A three-state model of the dipole moment μ_z of beryllium oxide, bounded by hand

Beryllium oxide, BeO, has a bond of 1.33 Å, with z pointing from Be to O. Take the Coulomb Hamiltonian Ĥ of 8 electrons (4 more are frozen) in 8 orbitals: 3σ² 4σ² 1π⁴ of Hartree–Fock (RHF) in cc-pVTZ, and the 4 virtual combinations closest to the ANO-RCC-MB space. A is the dipole moment μ_z, Σqz over all charges q, about the centre of nuclear charge (in D).

Keep only the RHF determinant Φ and the normalized parts 1π² → 2π² of ĤΦ and 1π → 2π of AΦ. In that order, rounding defines a finite model. With rows separated by semicolons, the energy above Φ's, in 0.01 Eh, is
H = [0, 22, 0; 22, 108, 26; 0, 26, 56],
and A = −7.266 + 0.1B, with
B = [0, 0, 46; 0, 90, 56; 46, 56, 45].
Enclose ⟨B⟩ in the lowest eigenvector ψ of H, whose eigenvalue is E₀. Bounds are rounded outwards.

The bounds on s² and 2sΔ, and the second proof's energy U, are rounded up before they are used. Widths and the percentage come from the printed numbers.

Without its first row and column, H has Gershgorin discs that start at 108 − 26 = 82 and 56 − 26 = 30. By interlacing, its second eigenvalue is at least β = 30. The discs of B give −57 ≤ B ≤ 147. A trial vector with mean energy U and variance σ² is within an angle of ψ whose sine s obeys s² ≤ σ²/(σ² + (β − U)²). If B has mean b and variance Δ² in it, splitting ψ along and across it gives b − 2sΔ − s²(b + 57) ≤ ⟨B⟩ ≤ b + 2sΔ + s²(147 − b).

Φ itself has U = b = 0, σ² = 22² = 484 and Δ² = 46² = 2116. So s² ≤ 484/(484 + 30²) ≈ 0.350, 2sΔ ≤ 54.5, and ⟨B⟩ lies in [−75, 106].

First-order perturbation theory gives (1, −22/108, 0/56), and 20 times that rounds to v = (20, −4, 0). Then v·v = 416, Hv = (−88, 8, −104) and Bv = (0, −360, 696), so U = −1792/416 ≈ −4.3077, σ² = 18624/416 − U² ≈ 26.213, b = 1440/416 ≈ 3.462 and Δ² = 614016/416 − b² ≈ 1464. So s² ≤ 26.213/(26.213 + 34.308²) ≈ 0.0218, 2sΔ ≤ 11.3, and ⟨B⟩ lies in [−10, 18].

Correcting each entry but the first by its residual over H_ii − U gives (20, −4 + 9.2/112.3, 104/60.3), and 5 times that rounds to v = (100, −20, 9). Then v·v = 10481, Hv = (−440, 274, −16) and Bv = (414, −1296, 3885), so U = −49624/10481 ≈ −4.73466, σ² = 268932/10481 − U² ≈ 3.2420, b = 102285/10481 ≈ 9.759 and Δ² = 16944237/10481 − b² ≈ 1521. So s² ≤ 3.2420/(3.2420 + 34.735²) ≈ 0.00268, 2sΔ ≤ 4.04, and ⟨B⟩ lies in [5.5, 14.2].

Correcting each entry but the first by its residual over H_ii − U gives (100, −20 − 179.3/112.7, 9 − 26.6/60.7), and 5 times that rounds to v = (500, −108, 43). Then v·v = 263513, Hv = (−2376, 454, −400) and Bv = (1978, −7312, 18887), so U = −1254232/263513 ≈ −4.759659, σ² = 6011492/263513 − U² ≈ 0.15853, b = 2590837/263513 ≈ 9.832 and Δ² = 414096597/263513 − b² ≈ 1475. So s² ≤ 0.15853/(0.15853 + 34.76²) ≈ 0.000132, 2sΔ ≤ 0.883, and ⟨B⟩ lies in [8.9, 10.8].

A second proof needs no gap. If H + λB − L is positive, its mean in ψ gives λ⟨B⟩ ≥ L − E₀ ≥ L − U, with U = −4.7596 from the last v. Each L is just under the lowest eigenvalue of H + λB, found numerically, at the best of 12 round λ of each sign. For λ = 0.01 and L = −4.6619 that matrix is [4.6619, 22, 0.46; 22, 113.5619, 26.56; 0.46, 26.56, 61.1119]. Eliminating from the last row up, exactly but shown rounded, leaves [4.65844, 21.80008; 21.80008, 102.01859], and finally 4.65844 − 21.80008²/102.01859 ≈ 4×10⁻⁵. All pivots are positive, so ⟨B⟩ ≥ (−4.6619 + 4.7596)/0.01 = 9.77.

For λ = −0.01 and L = −4.8681 that matrix is [4.8681, 22, −0.46; 22, 111.9681, 25.44; −0.46, 25.44, 60.4181]. Eliminating from the last row up, exactly but shown rounded, leaves [4.8646, 22.19369; 22.19369, 101.25618], and finally 4.8646 − 22.19369²/101.25618 ≈ 0.0001. All pivots are positive, so ⟨B⟩ ≤ (−4.8681 + 4.7596)/(−0.01) = 10.85.

The second proof's interval is 1.8 times narrower than the first proof's best. Together they put ⟨B⟩ in [9.77, 10.8], and this model's ⟨A⟩ in [−6.289, −6.186] D. Diagonalization (uncertified) gives E₀ = −4.7621, a second eigenvalue of 46.6 against β = 30, and ⟨B⟩ = 10.307, of whose size the width is 10%. With all ¹A₁ states of these orbitals, ⟨A⟩ would be −5.74; the bounds cover neither the truncation nor the rounding.